Testing the largest local energy for a quadratic-plus-sextic potential on the line

(a) A particle on the line has H = −d²/dx² + V with V = 4x⁶ − 2x² (ħ²/2m = 1). E₀ is its lowest energy among odd states. Writing ψ = xf(|x|) makes f a radial function in 3 dimensions, with ∇²f = f″ + 2f′/x and weight x². Below, x stands for |x|. Let φ > 0 stand for f and have −φ′/φ = W, where W = −4x³ − x/2. Prove or refute the claim E₀ ≤ sup Hφ/φ.
(b) As in (a), with V = 9x⁶ − 2x².

Bounds are rounded outwards (lower ones down, upper ones up). Gaps and percentages come from the rounded numbers as printed.

(a) The local energy is U = Hφ/φ = V + div W − W², where div W = W′ + 2W/x. Here
  div W = −20x² − 3/2 and W² = 16x⁶ + 4x⁴ + x²/4
  U = −12x⁶ − 4x⁴ − 89x²/4 − 3/2
  −3/2 − U = 12x⁶ + 4x⁴ + 89x²/4 ≥ 0
so sup U ≤ −3/2 = −1.5. That would bound E₀ if φ were a trial state, but it is not normalizable.

The other half of Barta's inequality, E₀ ≥ inf U, holds for any other W too, and needs no decay. With W = ax, U = 4x⁶ − (a² + 2)x² + 3a, and inf U is largest near a = 2.07. For W = 2x,
  div W = 6 and W² = 4x²
  U = 4x⁶ − 6x² + 6
  U − 25/8 = 4x⁶ − 6x² + 23/8 = 4x²(x² − 3/4)² + 6(x² − 11/16)² + 5/128 ≥ 0
so E₀ ≥ 25/8 > 3.12. That exceeds −3/2, so the claim is false.

Upper bound. Take f = (1 + 3x²/2)χ with χ = e^(−9x²/4), so that f′/χ = −27x³/4 − 3x/2. Averaging over the normalized χ², ⟨xⁿ⁺²⟩/⟨xⁿ⟩ = (n + 3)/9, so ⟨x²⟩ = 1/3, ⟨x⁴⟩ = 5/27, ⟨x⁶⟩ = 35/243, ⟨x⁸⟩ = 35/243 and ⟨x¹⁰⟩ = 385/2187. Then
  norm = ⟨9x⁴/4 + 3x² + 1⟩ = 5/12 + 1 + 1 = 29/12
  kinetic = ⟨729x⁶/16 + 81x⁴/4 + 9x²/4⟩ = 105/16 + 15/4 + 3/4 = 177/16
  potential = ⟨9x¹⁰ + 12x⁸ − x⁶/2 − 6x⁴ − 2x²⟩ = 385/243 + 140/81 − 35/486 − 10/9 − 2/3 = 79/54
and E₀ ≤ (177/16 + 79/54)/(29/12) = 5411/1044 < 5.19.

So 3.12 ≤ E₀ ≤ 5.19, a gap of 37% of the height above the bottom of the well (5.63). Numerically (uncertified) E₀ ≈ 5.084. On the same scale the lower bound misses it by 35%, and the upper by 1.9%.

(b) Here
  div W = −20x² − 3/2 and W² = 16x⁶ + 4x⁴ + x²/4
  U = −7x⁶ − 4x⁴ − 89x²/4 − 3/2
  −3/2 − U = 7x⁶ + 4x⁴ + 89x²/4 ≥ 0
so sup U ≤ −3/2 = −1.5. That would bound E₀ if φ were a trial state, but it is not normalizable.

With W = ax, U = 9x⁶ − (a² + 2)x² + 3a, and inf U is largest near a = 2.62. For W = 3x,
  div W = 9 and W² = 9x²
  U = 9x⁶ − 11x² + 9
  U − 17/4 = 9x⁶ − 11x² + 19/4 = (x² − 2/3)²(9x² + 9) + 3(x² − 1/2)² ≥ 0
so E₀ ≥ 17/4 = 4.25. That exceeds −3/2, so the claim is false.

Upper bound. Take f = (1 + 4x²)χ with χ = e^(−3x²), so that f′/χ = 2x − 24x³. Averaging over the normalized χ², ⟨xⁿ⁺²⟩/⟨xⁿ⟩ = (n + 3)/12, so ⟨x²⟩ = 1/4, ⟨x⁴⟩ = 5/48, ⟨x⁶⟩ = 35/576, ⟨x⁸⟩ = 35/768 and ⟨x¹⁰⟩ = 385/9216. Then
  norm = ⟨16x⁴ + 8x² + 1⟩ = 5/3 + 2 + 1 = 14/3
  kinetic = ⟨576x⁶ − 96x⁴ + 4x²⟩ = 35 − 10 + 1 = 26
  potential = ⟨144x¹⁰ + 72x⁸ − 23x⁶ − 16x⁴ − 2x²⟩ = 385/64 + 105/32 − 805/576 − 5/3 − 1/2 = 1651/288
and E₀ ≤ (26 + 1651/288)/(14/3) = 9139/1344 < 6.80.

So 4.25 ≤ E₀ ≤ 6.80, a gap of 36% of the height above the bottom of the well (7.03). Numerically (uncertified) E₀ ≈ 6.666. On the same scale the lower bound misses it by 34%, and the upper by 1.9%.